Beyond T2 with three-electron density matrices: nitrosoethylene (H₂CCHNO) with C2–N at 1.7 Å, (6e, 6o)

The model geometry is planar Cs, with these bond lengths in Å: C1–C2 1.33; C2–N 1.39; N–O 1.22; C1–H1 1.08; C1–H2 1.08; C2–H3 1.09. Angles: N–C2–C1 118°, O–N–C2 117°, H3–C2–C1 123°, H1–C1–C2 120°, H2–C1–C2 122°. Dihedrals: O–N–C2–C1 180°, N–C2–C1–H1 0°. From there C2–N is set to 1.7 Å, the pieces moving rigidly. H is the Coulomb Hamiltonian of 6 electrons in the 6 natural orbitals of a ¹A′ CASSCF/cc-pVDZ solution, with 12 inner orbitals (12 a′) kept full. This finite model is defined by its integrals in double precision, and its lower bounds say nothing about the continuum.

Orbitals (Cs labels; main atomic weights):
1 (a′): σ(C2–N); N 2p 53%, C2 2p 32%
2 (a″): π(C1–C2, C2–N); C2 2p 47%, C1 2p 41%
3 (a″): π(N–O); O 2p 54%, N 2p 34%
4 (a″): π*(N–O); N 2p 47%, O 2p 39%
5 (a″): π*(C1–C2, C2–N); C2 2p 47%, C1 2p 41%
6 (a′): σ*(C2–N); C2 2p 37%, N 2p 34%

The determinant Φ with occupations |222000⟩ lies at −206.6552 hartree. E is H's lowest singlet eigenvalue, in millihartree (mEh) from there, and −E will be called the correlation energy. How much of the gap that the two-electron conditions leave do the four three-electron conditions close, and which of them matter?

Energy bounds are rounded outwards (lower ones down, upper ones up). The gaps and percentages that follow come from the printed numbers, except the last sentence's shares, which are rounded to add up to 100%.

⟨H⟩ is linear in the one- and two-electron density matrices (the moments), so its minimum under conditions that every state obeys is a lower bound, here certified in interval arithmetic. The minimizing moments are called the optimum. With annihilators a, occupations n = a†a and their total N, ⟨B†B⟩ ≥ 0 for any linear combination B of monomials aa (D), a†a† (Q) or a†a (G). For aaa (T1) or a†aa (T2), the three-electron terms cancel in ⟨B†B + BB†⟩ ≥ 0. The moments are spin-invariant, and obey the sum rules ⟨X(N − 6)⟩ = ⟨XS_z⟩ = 0 for X = 1 or a†a.

Full CI (95 ¹A′ functions) gives a state Ψ with the leading weights |222000⟩ 0.871, |220200⟩ 0.045, |022002⟩ 0.021, |202020⟩ 0.019, |211110⟩ 0.0091, |202110⟩ 0.0067. Ψ proves E ≤ −118.1963 and is numerically exact, so a lower bound's gap to that is its own slack. With two-electron moments alone:
conditions | E ≥ | gap | gap over −E | seconds
DQG | −126.73 | 8.5337 | 7.2% | 0.05
DQG+T1 | −119.899 | 1.7027 | 1.4% | 0.09
DQG+T1+T2 | −118.525 | 0.3287 | 0.28% | 0.5

T1 and T2 each ask only that a sum of two squares be positive. With three-electron moments as further unknowns, each square can be held positive alone: ⟨B†B⟩ ≥ 0 for B of type aaa (D3) and a†a†a† (Q3), which add up to T1, and a†aa (E3) and a†a†a (F3), which add up to T2. The sum rules, now also with X = a†a†aa, tie the 20 electron triples to the 15 pairs. The unknowns grow from 204 to 1,579, and the new conditions are matrices of these sizes, by spatial symmetry.
operators | a′ | a″
D3, Q3, spin 1/2 | 34 | 36
D3, Q3, spin 3/2 | 12 | 8
E3, F3, spin 1/2 | 104 | 112
E3, F3, spin 3/2 | 46 | 44

Each line below adds some of them to DQG+T1+T2. An eigenvalue is the least value of a condition's mean square over B with coefficients of norm 1, and the last column has those below −10⁻⁵ of the conditions left out, at the optimum found. That optimum is uncertified. Its three-electron moments do not enter ⟨H⟩ and need not be unique, so one violated inequality can sometimes be mended at no cost, even where the whole condition cannot.
added | E ≥ | gap over −E | share of the DQG+T1+T2 gap closed | seconds | eigenvalues
D3 and Q3 | −118.523 | 0.28% | 0.6% | 5.0 | E3 −0.0029, F3 −0.0031
E3 | −118.2390 | 0.036% | 87% | 7.1 | D3 −0.00003, Q3 −0.00040, F3 −0.00043
F3 | −118.2483 | 0.044% | 84% | 9.9 | D3 −0.00042, Q3 −0.00002, E3 −0.00050
E3 and F3 | −118.2072 | 0.0092% | 97% | 11 | D3 −0.00001
all four | −118.2065 | 0.0086% | 97% | 7.1 | –

With D3 and Q3, the optimum violates F3, for example on orbitals 2 [π(C1–C2, C2–N)], 3 [π(N–O)] and 5 [π*(C1–C2, C2–N)]. Take B₁ = a†₃↑a†₅↑a₂↓ and B₂ = a†₂↑a†₃↑a₅↓.
rounded mean of | Ψ | optimum
B₁†B₁ = n₂↓(1−n₃↑)(1−n₅↑) = n₂↓ − n₂↓n₃↑ − n₂↓n₅↑ + n₂↓n₃↑n₅↑ | 0.04968 | 0.04997
B₂†B₂ = (1−n₂↑)(1−n₃↑)n₅↓ | 0.00241 | 0.00199
B₁†B₂ = (1−n₃↑)a†₂↑a†₂↓a₅↓a₅↑ | −0.01043 | −0.01062
In the last column the cross term's size exceeds the Cauchy–Schwarz limit √(0.04997×0.00199) = 0.00997. For B = B₁ + 4B₂, ⟨B†B⟩ = 0.04997 + 16×0.00199 − 8×0.01062 = −0.00315, against 0.00480 in Ψ. T2 lets this pass, because the optimum's ⟨BB†⟩ is about 13, which makes up for it. Imposing this 2×2 block alone gains next to nothing.

The optima can be compared with Ψ. In this selection, n with no arrow counts both spins, and S is an orbital's spin.
rounded mean of | Ψ | all four | DQG+T1+T2 | DQG
n₁ | 1.943 | 1.943 | 1.942 | 1.933
n₂ | 1.916 | 1.916 | 1.915 | 1.911
n₃ | 1.872 | 1.872 | 1.872 | 1.863
n₄ | 0.131 | 0.131 | 0.132 | 0.139
n₅ | 0.081 | 0.081 | 0.081 | 0.086
n₆ | 0.057 | 0.057 | 0.057 | 0.067
a†₄↑a†₄↓a₃↓a₃↑ | −0.212 | −0.212 | −0.212 | −0.225
a†₆↑a†₆↓a₁↓a₁↑ | −0.153 | −0.153 | −0.153 | −0.159
a†₅↑a†₅↓a₂↓a₂↑ | −0.143 | −0.143 | −0.143 | −0.148
S₄·S₅ | −0.015 | −0.015 | −0.015 | −0.011
S₂·S₃ | −0.012 | −0.012 | −0.012 | −0.009

So −118.2065 ≤ E ≤ −118.1963. The three-electron conditions divide the gap by about 0.3287/0.0102 = 32, for 14 times the run time. What is left is the sum of the certificate's squares in Ψ. In the one found, before rounding, E3 holds 50%, F3 holds 44%, D3 holds 3% and Q3 holds 3%.